Γ₈⊗t₂ Jahn–Teller model: lowest level of a sector

An electronic quartet is coupled to three degenerate vibrations aᵢ through Hermitian 4×4 matrices with ΓᵢΓₖ + ΓₖΓᵢ = 2δᵢₖ. Their number of quanta, N = Σaᵢ†aᵢ, has no cut-off, and in units of one quantum
H = N + 0.2ΣᵢΓᵢ(aᵢ + aᵢ†).
Enclose the lowest energy E among the states that H connects to a state with no quanta.

Bounds are rounded outwards (lower ones down, upper ones up). Gaps, misses and percentage errors come from the printed numbers.

With A = ΣΓᵢaᵢ, anticommutation gives AA† + A†A = 2N + 3. So repeated A† generates a chain from N = 0, along which A†A takes the values 0, 3, 2, 5, 4, …. In this chain d(n) = ⟨n|H|n⟩ and β(n) = ⟨n−1|H|n⟩², counting sites from 0.
d(2j) = 2j, β(2j) = 0.04(2j).
d(2j+1) = 2j + 1, β(2j+1) = 0.04(2j+3).
Thus d = 0, 1, 2, 3, 4, 5, 6, 7, … and β = 0, 0.12, 0.08, 0.2, 0.16, 0.28, 0.24, 0.36, ….

For any weight q > 0, a link can lower the energy by at most qψ(n)² + (β/q)ψ(n−1)², by a completed square. So H ≥ diag R, with R(n) = d(n) − q(n) − β(n+1)/q(n+1) and q(0) = 0. The weights q(2j) = 0.32(2j) and q(2j+1) = 0.32(2j+3) give
R(2j) = 2j − 0.32(2j) − 0.125 = 1.36j − 0.125,
R(2j+1) = 2j + 1 − 0.32(2j+3) − 0.125 = 1.36j − 0.085.
So R = −0.125, −0.085, 1.235, 1.275, 2.595, … and E ≥ R(0) = −0.125.

Now keep sites 0 to 3 exact. For the tail, q(2j) = 0.5(2j) and q(2j+1) = 0.5(2j+3) give
R(2j) = 2j − 0.5(2j) − 0.08 = j − 0.08,
R(2j+1) = 2j + 1 − 0.5(2j+3) − 0.08 = j − 0.58.
Beyond site 3, R(n) ≥ R(5) = 1.42 ≥ x = −0.112, so there the pivots of H − x, eliminated inwards by p(n) = d(n) − x − β(n+1)/p(n+1), are at least q(n). From q(4) = 2, rounding down:
p(3): 3.112 − 0.16/2 → 3.032
p(2): 2.112 − 0.2/3.032 → 2.046
p(1): 1.112 − 0.08/2.046 → 1.0728
p(0): 0.112 − 0.12/1.0728 → 0.0001
All are positive, so E ≥ −0.112. The state ψ = (50, −16, 2) has Σψ² = 2760 and Σdψ² = 256 + 8 = 264, and the links subtract 2(800√0.12 + 32√0.08) ≥ 572.35, so ⟨H⟩ ≤ (264 − 572.35)/2760 ≤ −0.1117.

The coupling lowers the level by S = d(0) − E ≈ 0.112. Each row is a separate certificate, whose pivots keep more digits than the worked ones.
last site kept | lower (pivots) | upper (chain cut there) | gap/S | time
1 | −0.1159 | −0.1082 | 0.069 | 4 ms
2 | −0.11189 | −0.11174 | 0.0013 | 4 ms
3 | −0.1118612 | −0.1118581 | 2.8e-5 | 4 ms
4 | −0.111859596 | −0.111859565 | 2.8e-7 | 3 ms

The bound −0.125 misses by 12% of S, of which 48% is ⟨R⟩ − R(0) and 52% the dropped squares. Uncertified, ⟨N⟩ ≈ 0.0980.

Second-order perturbation theory about site 0 gives 0 − 0.12/1 ≈ −0.1200, which is too low by 7.3% of S. Fourth order adds (0.12/1²)(0.12/1 − 0.08/2) ≈ 0.0096, and the sum, −0.1104, is too high by 1.3% of S.

With the couplings scaled by λ, new round weights, and the miss and S taken from each row's upper bound:
λ | bound from the least R | E | its miss/S
0.25 | −0.01000 | [−0.00747, −0.00746] | 34%
0.5 | −0.03125 | [−0.02943, −0.02942] | 6.2%
1.5 | −0.2900 | [−0.2350, −0.2349] | 23%
2 | −0.4000 | [−0.3877, −0.3876] | 3.2%
3 | −0.860 | [−0.755, −0.754] | 14%